Three electrons on a ring with two barriers

Three electrons (ħ = m = 1) move in the continuum on a ring of circumference 8, with −4 ≤ x ≤ 4, in the potential v(x) = 0.2χ[−2.25, −1.75] + χ[1.5, 2.5], where χ is 1 on its interval and 0 elsewhere. They have the softened Coulomb repulsion w(r) = 2/√(r² + 0.0625) along the chord r = (8/π)|sin(πΔx/8)|. E is the lowest doublet without flux. What does a flux Φ of half a quantum do?

Bounds, including those on w and one-electron levels, are rounded outwards (lower ones down, upper ones up). Gaps come from the printed numbers.

The lowest one-electron levels are:
Φ | orbital | free wavenumber | energy to first order in v | certified at least
0 | 1 | 0 | 0 + 0.138 | 0.076
0 | 2, 3 | ±(1/4)π | 0.308 + 0.138 ± 0.125 | 0.319, 0.537
0 | 4, 5 | ±(1/2)π | 1.234 + 0.138 ± 0.091 | 1.275, 1.488
½ | 1, 2 | ±(1/8)π | 0.077 + 0.138 ± 0.109 | 0.103, 0.228
½ | 3, 4 | ±(3/8)π | 0.694 + 0.138 ± 0.086 | 0.742, 0.927
Dropping w gives E ≥ 2 × 0.076 + 0.319 = 0.471, and w ≥ w(8/π) ≥ 0.781 for each of three pairs raises that to 2.814.

A preliminary trial state gives E ≤ 4.14. Bazley's inequality w ≥ P[P(w + c)⁻¹P]⁻¹P − c holds for any projection P and shift c > 0. If P keeps the orbital products with energy under the cutoff 4.14 + 3c, all others stay at or above 4.14, and a finite matrix gives the bound. Projected singly, the pairs in the orbitals (1,1,2), even or odd under exchange, would trade means for harmonic means:
pair | number | ⟨w⟩ | 1/⟨1/(w + 0.5)⟩ − 0.5
(1,1) even | 1 | 2.041 | 1.397
(1,2) odd | 1.5 | 1.905 − 0.931 ≈ 0.974 | 0.926
(1,2) even | 0.5 | 1.905 + 0.931 ≈ 2.836 | 1.977
First order is about 0.471 + 2.041 + 1.5 × 0.974 + 0.5 × 2.836 ≈ 5.391. The cutoff 5.64 keeps 92 doublets and gives 4.120. The best trial state's main configurations in the first eight orbitals have these uncertified weights.
orbitals | energy | in that matrix's lowest state | in the best trial state
(1,1,2) | 2 × 0.076 + 0.319 = 0.471 | 0.5679 | 0.5580
(2,3,3) | 0.319 + 2 × 0.537 = 1.393 | 0.1493 | 0.1503
(1,2,3) | 0.076 + 0.319 + 0.537 = 0.932 | 0.0857 | 0.0858
(1,2,5) | 0.076 + 0.319 + 1.488 = 1.883 | 0.0637 | 0.0653
(1,3,4) | 0.076 + 0.537 + 1.275 = 1.888 | 0.0616 | 0.0633
(1,1,4) | 2 × 0.076 + 1.275 = 1.427 | 0.0295 | 0.0300
(2,3,5) | 0.319 + 0.537 + 1.488 = 2.344 | 0.0098 | 0.0104
all others | – | 0.0325 | 0.0369

Rayleigh–Ritz gives upper bounds, and gaps are relative to w's effect, 3.66.
c | cutoff | states | lower | upper | gap | time
0.5 | 5.64 | 92 | 4.120 | 4.131 | 0.30% | 40 ms
2 | 10.14 | 244 | 4.1247 | 4.1283 | 0.098% | 60 ms
5 | 19.14 | 646 | 4.12640 | 4.12737 | 0.027% | 0.20 s
10 | 34.14 | 1596 | 4.12690 | 4.12714 | 0.0066% | 1.5 s
At the fixed cutoff 19.14, c = 0.25 gives 4.12523, c = 2.5 gives 4.12603, c = 5 gives 4.12640 and c = 5.5 gives only the omitted states' 19.14 − 3 × 5.5 = 2.64. Altogether 4.12690 ≤ E ≤ 4.12714.

The same method encloses the other states.
state | bound without w | main orbitals and weight | lower | upper | minus E
lowest quartet at Φ = 0 | 0.932 | (1,2,3), 96% | 4.089857 | 4.089933 | [−0.037283, −0.036967]
lowest doublet at Φ = ½ | 0.434 | (1,1,2), 55% | 4.07208 | 4.07232 | [−0.05506, −0.05458]
lowest quartet at Φ = ½ | 1.073 | (1,2,3), 95% | 4.220190 | 4.220260 | [0.093050, 0.093360]
The flux lowers the ground state by between 0.017537 and 0.017853. The ground state is a quartet at Φ = 0 and a doublet at Φ = ½.

Other repulsions give:
w | ground state at Φ = 0 | at Φ = ½ | shift
0.2/√(r² + 0.0625) | doublet [0.94048, 0.94109] | doublet [0.90321, 0.90382] | [−0.03788, −0.03666]
0.5/√(r² + 0.0625) | doublet [1.5676, 1.5692] | doublet [1.5271, 1.5286] | [−0.0421, −0.0390]
1/√(r² + 0.0625) | doublet [2.4872, 2.4890] | doublet [2.4394, 2.4411] | [−0.0496, −0.0461]
3/√(r² + 0.0625) | quartet [5.61114, 5.61153] | doublet [5.61580, 5.61665] | [0.00427, 0.00551]